Which solvable potential comes closest to the smeared Cornell potential for charmonium?

In the continuum in three dimensions, H = −0.625∇² + V(r), in GeV and GeV⁻¹, for two quarks of mass 1.6, with V(r) = −0.6 erf(0.5r)/r + 0.18r. With n radial nodes, bound the levels (n = 0, ℓ = 3), (n = 1, ℓ = 2), (n = 0, ℓ = 4) and (n = 3, ℓ = 0) by pointwise comparison with solvable potentials. Errors, in brackets, are relative to the kinetic energy.

Bounds are rounded outwards (lower ones down, upper ones up). Errors and the gap come from the printed numbers.

Let U be V plus the centrifugal term. If U − W ≥ c everywhere, min–max puts each level above c plus W's level, and U − W ≤ c puts it below. Each c is proved in interval arithmetic, for rounded parameters. Only some of the forms tried are listed. On each side the last is the best, leaving aside any that barely improves on a simpler one. Errors are measured from the middle of the node count's interval.

For n = 0, ℓ = 3, U = −0.6 erf(0.5r)/r + 0.18r + 7.5/r², and a validated node count gives 1.24892 < E < 1.24893, with a kinetic energy near 0.501.
- The Coulomb form, W = 0.625[s(s − 1)/r² − b/r], has the level 0.625[−b²/(2n + 2s)²]. With s = 4 and b = 7.04: W = 7.5/r² − 4.4/r and U − W ≥ 1.6542, tightest at r ≈ 4.6. Adding 0.625[−(7.04/8)²] ≈ −0.4840 gives E ≥ 1.170 (16%).
- The Pöschl–Teller form, W = 0.625[α²s(s − 1)/sinh²(αr) − α²b(b + 1) sech²(αr)], has the level 0.625[−α²(b − s − 2n)²] if b > s + 2n. With α = 0.12, s = 3.68 and b = 14.4: W = 0.0887616/sinh²(0.12r) − 1.99584 sech²(0.12r) and U − W ≥ 2.27985, tightest at r ≈ 3.4 and 5.9. Adding 0.625[−(0.12·10.72)²] ≈ −1.03427 gives E ≥ 1.2455 (0.68%).
- From below, the search found no gain from moving s away from 4 in the Coulomb form.
- The oscillator form, W = 0.625[s(s − 1)/r² + b²r²], has the level 0.625[b(4n + 2s + 1)]. With s = 4 and b = 0.18: W = 7.5/r² + 0.02025r² and U − W ≤ 0.2739, tightest at r ≈ 5.0. Adding 0.625[0.18·9] ≈ 1.0125 gives E ≤ 1.287 (7.6%).
- The trigonometric Rosen–Morse form, W = 0.625[s(s − 1)α²/sin²(αr) − bα cot(αr)], has the level 0.625[−b²/(2n + 2s)² + α²(n + s)²] inside a wall at π/α. With α = 0.2, s = 5.04 and b = 7.57: W = 0.50904/sin²(0.2r) − 0.94625 cot(0.2r) and U − W ≤ 0.97026, tightest at r ≈ 3.5 and 6.1. Adding 0.625[1.008² − (7.57/10.08)²] ≈ 0.28255 gives E ≤ 1.2529 (0.79%).
- From above, the search found no gain from moving s away from 4 in the oscillator form.
The gap is 1.5%. This is how far the two best curves lie from U:
r | 2.5 | 3.6 | 4.8 | 6.2 | 7.7
probability inside r | 2% | 16% | 50% | 85% | 98%
Pöschl–Teller, below | 0.01794 | 0.00015 | 0.00162 | 0.00048 | 0.01461
trigonometric Rosen–Morse, above | 0.02433 | 0.00030 | 0.00172 | 0.00004 | 0.01606

For n = 1, ℓ = 2, U = −0.6 erf(0.5r)/r + 0.18r + 3.75/r², and a validated node count gives 1.4079 < E < 1.4080, with a kinetic energy near 0.548.
- Coulomb, with s = 3 and b = 7.01: W = 3.75/r² − 4.38125/r and U − W ≥ 1.6501, tightest at r ≈ 4.6. Adding 0.625[−(7.01/8)²] ≈ −0.4799 gives E ≥ 1.170 (43%).
- Pöschl–Teller, with α = 0.12, s = 2.73 and b = 15: W = 0.0425061/sinh²(0.12r) − 2.16 sech²(0.12r) and U − W ≥ 2.3468, tightest at r ≈ 2.5 and 7.1. Adding 0.625[−(0.12·10.27)²] ≈ −0.9493 gives E ≥ 1.397 (2.0%).
- Oscillator, with s = 3 and b = 0.165: W = 3.75/r² + 0.017015625r² and U − W ≤ 0.3682, tightest at r ≈ 5.8. Adding 0.625[0.165·11] ≈ 1.1344 gives E ≤ 1.503 (17%).
- Trigonometric Rosen–Morse, with α = 0.21, s = 4.01 and b = 6.61: W = 0.33268213125/sin²(0.21r) − 0.8675625 cot(0.21r) and U − W ≤ 1.0025, tightest at r ≈ 2.4 and 7.0. Adding 0.625[1.0521² − (6.61/10.02)²] ≈ 0.4198 gives E ≤ 1.423 (2.7%).

For n = 0, ℓ = 4, U = −0.6 erf(0.5r)/r + 0.18r + 12.5/r², and a validated node count gives 1.46923 < E < 1.46924, with a kinetic energy near 0.564.
- Coulomb, with s = 5 and b = 9.24: W = 12.5/r² − 5.775/r and U − W ≥ 1.9303, tightest at r ≈ 5.4. Adding 0.625[−(9.24/10)²] ≈ −0.5336 gives E ≥ 1.396 (13%).
- Pöschl–Teller, with α = 0.098, s = 4.6 and b = 19.4: W = 0.0994014/sinh²(0.098r) − 2.3755494 sech²(0.098r) and U − W ≥ 2.78179, tightest at r ≈ 4.1 and 7.0. Adding 0.625[−(0.098·14.8)²] ≈ −1.31479 gives E ≥ 1.4670 (0.40%).
- Oscillator, with s = 5 and b = 0.165: W = 12.5/r² + 0.017015625r² and U − W ≤ 0.3682, tightest at r ≈ 5.8. Adding 0.625[0.165·11] ≈ 1.1344 gives E ≤ 1.503 (6.0%).
- Trigonometric Rosen–Morse, with α = 0.18, s = 6.11 and b = 9.06: W = 0.632247525/sin²(0.18r) − 1.01925 cot(0.18r) and U − W ≤ 1.05992, tightest at r ≈ 4.0 and 6.6. Adding 0.625[1.0998² − (9.06/12.22)²] ≈ 0.41242 gives E ≤ 1.4724 (0.56%).

For n = 3, ℓ = 0, U = −0.6 erf(0.5r)/r + 0.18r, and a validated node count gives 1.7339 < E < 1.7340, with a kinetic energy near 0.645.
- Pöschl–Teller, with α = 0.13, s = 0.91 and b = 14.8: W = −0.00086506875/sinh²(0.13r) − 2.469935 sech²(0.13r) and U − W ≥ 2.3396, tightest at r ≈ 0.88 and 8.3. Adding 0.625[−(0.13·7.89)²] ≈ −0.6575 gives E ≥ 1.682 (8.1%).
- Oscillator, with s = 1 and b = 0.147: W = 0.013505625r² and U − W ≤ 0.5127, tightest at r ≈ 7.1. Adding 0.625[0.147·15] ≈ 1.3781 gives E ≤ 1.891 (24%).
- Trigonometric Rosen–Morse, with α = 0.22, s = 2.31 and b = 5.04: W = 0.091539525/sin²(0.22r) − 0.693 cot(0.22r) and U − W ≤ 1.1462, tightest at r ≈ 1.3 and 8.7. Adding 0.625[1.1682² − (5.04/10.62)²] ≈ 0.7122 gives E ≤ 1.859 (19%).

By these comparisons, the step from (n = 0, ℓ = 3) up to (n = 1, ℓ = 2) is between 0.144 and 0.178, which proves their order.